Weighted cluster bounds for the Hubbard model on a two-dimensional net with triangles, 12-rings and five sites per cell at n = 1

Spin-½ electrons move on an infinite two-dimensional lattice with sites A, B, C, D and E in each cell. Each cell's bonds, with the far end's cell offset in brackets, are of four types:
  α: A–B, A–C
  β: B–C
  γ: C–E, E–B(0,1)
  δ: A–D(0,1), D–A(1,1)
Coordination numbers are 4 for A, 3 for B and C, and 2 for D and E.

  H = −Σ_bonds t T_ij + Σ_sites U d_i,

with T_ij = Σ_σ (c†_iσ c_jσ + h.c.), n_i = n_i↑ + n_i↓ and d_i = n_i↑ n_i↓. Here t = 1 and U = 5. There is n = 1 electron per site, and e is the ground-state energy per site. How well do clusters of 2 to 8 sites, and stars, bound e from below?

Bounds are rounded outwards (lower ones down, upper ones up), and levels are rounded down unless marked “about”. Unless stated otherwise, gaps and percentages come from the printed numbers.

Single bonds. Sharing each site's terms equally among its bonds writes H − μ Σ n_i, with μ = 2, as a sum of two-site operators h.
  α, 2 per cell (1 = A, 2 = B): h = −T_12 + 1.25 d_1 + (5/3) d_2 − 0.5 n_1 − (2/3) n_2. With N = 0 to 4 electrons the lowest levels are 0, −7/12 − (1/12)√145 ≥ −1.5868, −2.5665, −7/24 − 0.125√65 ≥ −1.2995 and 7/12.
  β, 1 per cell (1 = B, 2 = C): h = −T_12 + (5/3)(d_1 + d_2) − (2/3)(n_1 + n_2). The levels are 0, −5/3, −8/3, −4/3 and 2/3.
  γ, 2 per cell (1 = C, 2 = E): h = −T_12 + (5/3) d_1 + 2.5 d_2 − (2/3) n_1 − n_2. The levels are 0, −5/6 − (1/6)√37 ≥ −1.8472, −2.8806, −5/12 − 0.25√17 ≥ −1.4475 and 5/6.
  δ, 2 per cell (1 = A, 2 = D): h = −T_12 + 1.25 d_1 + 2.5 d_2 − 0.5 n_1 − n_2. The levels are 0, −0.75 − 0.25√17 ≥ −1.7808, −2.7728, −0.375 − 0.125√73 ≥ −1.4431 and 0.75.
A cell has ⟨Σ n_i⟩ = 5, so e ≥ [2 × (−2.5665) − 2.6667 + 2 × (−2.8806) + 2 × (−2.7728) + 2 × 5]/5 = −1.8213.

Stars. Give each site its own terms, with μ = 2.5, and half of each of its bonds. Its neighbours then enter through a single orbital 2, with hopping ½√(Σt²).
  A: Σt² = 4 × 1², so h = −T_12 + 5 d_1 − 2.5 n_1, with lowest level −1.25 − 0.25√89 ≥ −3.6085 at N = 2.
  B and C: Σt² = 3 × 1², so h = −√0.75 T_12 + 5 d_1 − 2.5 n_1, with lowest level −1.25 − 0.25√73 ≥ −3.3861 at N = 2.
  D: Σt² = 2 × 1², so h = −√0.5 T_12 + 5 d_1 − 2.5 n_1, with lowest level −1.25 − 0.25√57 ≥ −3.1375 at N = 2.
  E: Σt² = 2 × 1², so h = −√0.5 T_12 + 5 d_1 − 2.5 n_1, with lowest level −1.25 − 0.25√57 ≥ −3.1375 at N = 2.
So e ≥ [−3.6085 + 2 × (−3.3861) − 3.1375 − 3.1375 + 2.5 × 5]/5 ≥ −0.8312.

Upper bounds come from trial states. Uncorrelated sites, filled at random so as to minimize just the on-site terms, have energy 0. A Hartree–Fock state (local spins up to 0.42, a net spin of 0.04 per site) gives e ≤ −0.4739. Separate strips holding 13/14 of the bonds, in matrix-product states of bond dimension 120, give e ≤ −0.5424. A gap is the distance from a lower bound to −0.5424, relative to the energy 0.5424 gained over the uncorrelated sites.

Anderson's clusters. Averaging a ground state over the lattice's symmetries keeps its energy and gives equivalent terms equal means. The equivalent sites are B ~ C. So if a cluster operator h has the same total coefficient, for each type of term, as one cell of H − μ Σ n_i, then 5e − 5μ = ⟨h⟩, which is at least the lowest level λ of h over all sectors of particle number and Sᶻ. Each bound has its own best μ, and a cluster's means refer to a mixture of the lowest states of h with the right density. Several clusters (I, II, …) may share h, and then their λ add. In equal sharing, each of them counts once for every symmetric copy that it has per cell. The table gives the lower bound on e when each total is shared equally, and when the shares are optimized. Sites are named by position, so B10 is site B of cell (1,0).
row | sites | shape | bonds | largest sector | equal weights | optimized | gap | seconds
(a) | A00 B00 C00; A00 B00 D01; A00 C00 E00 | triangle; path; path | 2α 1β; 1α 1δ; 1α 1γ | 9 | −1.3507 | −1.1952 | 120% | 0.3
(b) | A00 B00 C00; C00 E00 B01; A00 D01 A12 | triangle; path; path | 2α 1β; 2γ; 2δ | 9 | −0.9382 | −0.9008 | 66% | 0.2
(c) | A00 B00 C00 D01; A00 B00 C00 E00 | triangle, one dangling site; triangle, one dangling site | 2α 1β 1δ; 2α 1β 1γ | 36 | −1.2113 | −0.9395 | 73% | 0.4
(d) | A00 B00 C00 E00; A00 D01 A12 D13 | triangle, one dangling site; path | 2α 1β 1γ; 3δ | 36 | −1.0184 | −0.8437 | 56% | 0.3
(e) | A00 B00 C00 E00 D01 | triangle, two dangling sites | 2α 1β 1γ 1δ | 100 | −1.0051 | −0.9298 | 71% | 0.2
(f) | D00 E10 A11 B11 C11 D12 | triangle, three dangling sites | 2α 1β 1γ 2δ | 400 | −0.8488 | −0.7700 | 42% | 0.4
(g) | D00 E10 A11 B11 C11 E11 D12 | triangle, four dangling sites | 2α 1β 2γ 2δ | 1225 | −0.7590 | −0.7590 | 40% | 0.7
(h) | A00 B00 C00 E00 D01 A12 B12 C12 | two triangles, one dangling site | 4α 2β 1γ 2δ | 4900 | −0.9628 | −0.7879 | 45% | 12
(i) | D00 C10 E10 A11 B11 C11 E11 D12 | triangle, five dangling sites | 2α 1β 3γ 2δ | 4900 | −0.7348 | −0.6758 | 25% | 10
With equal weights (c), (d), (e) and (h) each lose to some smaller cluster. At equal size, optimized (i) beats (h) despite having fewer bonds.

Number the sites as listed, from 1. Row (a) has bonds α 12 13, β 23 in I, α 12, δ 13 in II and α 12, γ 23 in III. Its optimized weights, at μ = 3.38, round to
  h on I = −0.95(T_12 + T_13)/2 − T_23 + 0.01 d_1 + 5.12(d_2 + d_3)/2 − 0.18 n_1 − 4.18(n_2 + n_3)/2.
  h on II = −0.52 T_12 − 2 T_13 + 5 d_1 − 0.02 d_2 + 5 d_3 − 3.23 n_1 + 0.04 n_2 − 3.38 n_3.
  h on III = −0.53 T_12 − 2 T_23 − 0.01 d_1 + 4.9 d_2 + 5 d_3 + 0.03 n_1 − 2.62 n_2 − 3.38 n_3.
With 0, 1, 2, … electrons the lowest levels are about 0.00, −3.24, −5.653, −5.654, −5.657, −5.06, −3.59 on I; 0.00, −5.33, −8.899, −8.897, −8.899, −6.89, −3.16 on II; 0.00, −5.06, −8.325, −8.325, −8.320, −6.07, −2.05 on III. The proved minima give e ≥ [−5.6567 − 8.8994 − 8.3248 + 3.38 × 5]/5 ≥ −1.1962. A separate certificate, not shown, has less rounded coefficients, and its own minima over all particle numbers give −1.1952.

Row (b) has bonds α 12 13, β 23 in I, γ 12 23 in II and δ 12 23 in III. Its optimized weights, at μ = 2.24, round to
  h on I = −2(T_12 + T_13)/2 − T_23 + 2.86 d_1 + 7.02(d_2 + d_3)/2 − 1.7 n_1 − 3.62(n_2 + n_3)/2.
  h on II = −2(T_12 + T_23)/2 + 2.98(d_1 + d_3)/2 + 5 d_2 − 0.86(n_1 + n_3)/2 − 2.24 n_2.
  h on III = −2(T_12 + T_23)/2 + 2.14(d_1 + d_3)/2 + 5 d_2 − 0.54(n_1 + n_3)/2 − 2.24 n_2.
The levels are about 0.00, −3.77, −6.775, −6.780, −5.82, −3.46, −0.76 on I; 0.00, −3.01, −4.43, −4.581, −3.81, −1.78, 1.78 on II; 0.00, −2.98, −4.29, −4.343, −3.76, −1.92, 1.58 on III. The proved minima give e ≥ [−6.7801 − 4.5808 − 4.3431 + 2.24 × 5]/5 = −0.9008.

Row (d) has bonds α 12 13, β 23, γ 34 in I and δ 12 23 34 in II. Its optimized weights, at μ = 2.36, round to
  h on I = −0.34 T_12 − 1.66 T_13 − T_23 − 2 T_34 + 1.84 d_1 − 0.02 d_2 + 10.02 d_3 + 5 d_4 − 1.27 n_1 − 0.13 n_2 − 4.59 n_3 − 2.36 n_4.
  h on II = −0.63 T_12 − T_23 − 0.37 T_34 + 0.41 d_1 + 2.75 d_3 + 4.73 d_2 + 0.27 d_4 − 0.01 n_1 − 1.08 n_3 − 2.4 n_2 + 0.04 n_4.
The levels are about 0.00, −6.34, −9.99, −11.219, −11.223, −11.223, −10.51, −6.78, 0.14 on I; 0.00, −3.05, −4.64, −4.769, −4.800, −4.40, −3.90, −1.90, 1.26 on II. The proved minima give e ≥ [−11.2232 − 4.8002 + 2.36 × 5]/5 ≥ −0.8447. A separate certificate with less rounded coefficients gives −0.8437.

Row (f) has bonds α 34 35, β 45, γ 24, δ 13 36. In its certificate, at μ = 2.32, h is the sum over rows of the coefficient times the average of the operators.
operators | equal share | mean at equal shares (uncertified) | optimized coefficient, rounded
T_ij on α bonds, total −2:
  T_34 | 1/2 | 0.37 | −1.5
  T_35 | 1/2 | 0.69 | −0.5
d_i on B and C, total 10:
  d_4 | 1/2 | 0.14 | 10.13
  d_5 | 1/2 | 0.05 | −0.13
n_i on B and C, total −4.64:
  n_4 | 1/2 | 1.00 | −4.65
  n_5 | 1/2 | 0.99 | 0.01
The terms that leave no choice add −T_45 − 2 T_24 − 2(T_13 + T_36)/2 + 5 d_3 + 5(d_1 + d_6)/2 + 5 d_2 − 2.32 n_3 − 2.32(n_1 + n_6)/2 − 2.32 n_2.
The levels are about 0.00, −6.45, −10.63, −12.96, −14.73, −15.454, −15.450, −15.449, −14.52, −12.41, −9.65, −5.25, 1.80. The proved minimum gives e ≥ [−15.4541 + 2.32 × 5]/5 ≥ −0.7709. A separate certificate with less rounded coefficients gives −0.7700. Equal weights let ⟨T_35⟩ exceed ⟨T_34⟩ by 0.32, and the optimum brings both to about 0.53.

Reweighting (f) gains 0.0788, or 26% of its gap at equal weights. By the unrounded bounds of separate runs, reweighting only d_i gives 21% of that gain, only T_ij gives 8% and only n_i gives under 1%. Reweighting all but d_i gives 8%, all but T_ij gives 45% and all but n_i gives 43%.

The gap 0.2276 of (f) splits among the terms of H by the difference of their uncertified means:
term | coefficient per site | mean in the bound | in the best trial state | part of the gap
T_ij on α bonds | −0.4 | 0.5262 | 0.4843 | 0.017
T_ij on β bonds | −0.2 | 0.6054 | 0.7614 | −0.031
T_ij on γ bonds | −0.4 | 1.3598 | 0.8556 | 0.202
T_ij on δ bonds | −0.4 | 1.0472 | 0.6972 | 0.140
d_i on A | 1 | 0.1291 | 0.1004 | −0.029
d_i on B and C | 2 | 0.1037 | 0.0835 | −0.040
d_i on D | 1 | 0.0831 | 0.0754 | −0.008
d_i on E | 1 | 0.1048 | 0.0820 | −0.023

Result: −0.6758 ≤ e ≤ −0.5424, a gap of 25%. The lower bound comes from row (i), by a separate certificate that is not shown. The best mean-field energy found, −0.4739, is too high by 0.0685 to 0.2019.